Delsarte–Yudin bounds for 27 axes on ℝP² with the flat-topped repulsion exp(−(r/0.6)⁸)

N = 27 undirected axes in ℝ³ act as classical particles. Two at an angle θ have the distance r = sin θ. The energy E sums exp(−(r/0.6)⁸) over all 351 pairs, and E₀ is its minimum. Particles may coincide.

Bounds are rounded outwards (lower ones down, upper ones up). Gaps and the slack on the trial come from the printed bounds.

Write exp(−(r/0.6)⁸) as f(t), with t = cos²θ. The zonal polynomials of ℝP² are P₁ = (3t − 1)/2, P₂ = (35t² − 30t + 3)/8, P₃ = (231t³ − 315t² + 105t − 5)/16, P₄ = (6435t⁴ − 12012t³ + 6930t² − 1260t + 35)/128, P₅ = (46189t⁵ − 109395t⁴ + 90090t³ − 30030t² + 3465t − 63)/256, … By the addition theorem, each structure factor S_k = 1 + (2/27) Σ_pairs P_k(t) is a sum of squares. For h = Σ c_k P_k,
E = 364.5 c₀ − 13.5 h(1) + Σ_pairs (f − h) + 13.5 Σ_(k≥1) c_k S_k,
so E₀ ≥ 364.5 c₀ − 13.5 h(1) if h ≤ f and c₁, c₂, … ≥ 0. Numerically f = 0.181 + 0.655 P₁ + 0.465 P₂ − 0.0553 P₃ − 0.289 P₄ − 0.112 P₅ + 0.107 P₆ + … The negative P₃ term rules out h = f.

Linear programs find h, and interval arithmetic proves h ≤ f. The dual optimum (uncertified) gives a particle w partners at each contact point t, and its first negative S_k shows the least degree worth trying next. Up to degree 1 nothing beats h = 0 noticeably.
degree | t (w) with w ≥ 0.01 | f(t) | lower bound | next S_k ≤ −0.002 (k ≤ 30) | seconds
2 | 0 (11), 0.518 (14.4), 1 (0.53) | <10⁻¹², 0.04, 1 | 14.99 | S₃ = −4.6 | 0.03
3 | 0.037 (11.8), 0.481 (12.7), 1 (1.4) | <10⁻¹², 0.013, 1 | 21.74 | S₆ = −2.9 | 0.07
6 | 0 (6.8), 0.102 (5.1), 0.478 (12.5), 1 (1.5) | <10⁻¹², <10⁻¹², 0.012, 1 | 22.05 | – | 0.07

The best of 300 descents puts the particles on 11 sites, to within r = 0.02: 5 sites holding 3 and 6 sites holding 2. Pairs of sites lie at t = 0.005 (×10), 0.009 (×5), 0.042 (×5), 0.114 (×5), 0.301 (×5), 0.427 (×5), 0.497 (×10), 0.498 (×5), 0.538 (×5). Its S_k start 0.067, 0.13, 0.029, 7.3, 1.9, 0.71. Its verified energy gives 22.05 ≤ E₀ ≤ 24.43. Relative to the upper bound, the gap is 39% at degree 2, 11% at 3 and 9.7% at 6.

A short certificate is exactly
h = 0.0965 + 0.393 P₁ + 0.375 P₂ + 0.135 P₃,
with h ≤ f proved on 13 subintervals. It has h(1) = 0.9995 against f(1) = 1, so E₀ ≥ 21.68. Its slack on the trial is 2.75. From unrounded values, the S_k supply 38.2% of that, including S₁ (12.9%) and S₂ (23.4%). The table shares out the rest, assigning the trial's pairs to the nearest local minimum of f − h.
t | P₁, P₂, P₃ | f | h | pairs | share of slack
0.038 | −0.443, 0.239, −0.091 | <10⁻¹² | −0.0003 | 145 | 7.6%
0.481 | 0.222, −0.417, −0.104 | 0.0133 | 0.0133 | 185 | 53.8%
1 | 1, 1, 1 | 1.0000 | 0.9995 | 21 | 0.4%

The same h gives E₀ ≥ 0.04825N² − 0.49975N for every N.
N | lower | trial's sites × occupancy | upper
25 | 17.66 | 3×3 + 8×2 | 20.05
26 | 19.62 | 4×3 + 7×2 | 22.25
27 | 21.68 | 5×3 + 6×2 | 24.43
28 | 23.83 | 8×3 + 2×2 | 27.14
29 | 26.08 | 7×3 + 4×2 | 29.09

Must particles come close? If all pairs have r ≥ r₀, h ≤ f is only needed there, and degree 30 gives E ≥ 22.41 for r₀ = 0.05, E ≥ 23.56 for r₀ = 0.1 and E ≥ 27.67 for r₀ = 0.2. The last exceeds the upper bound, so every ground state has a pair with r < 0.2.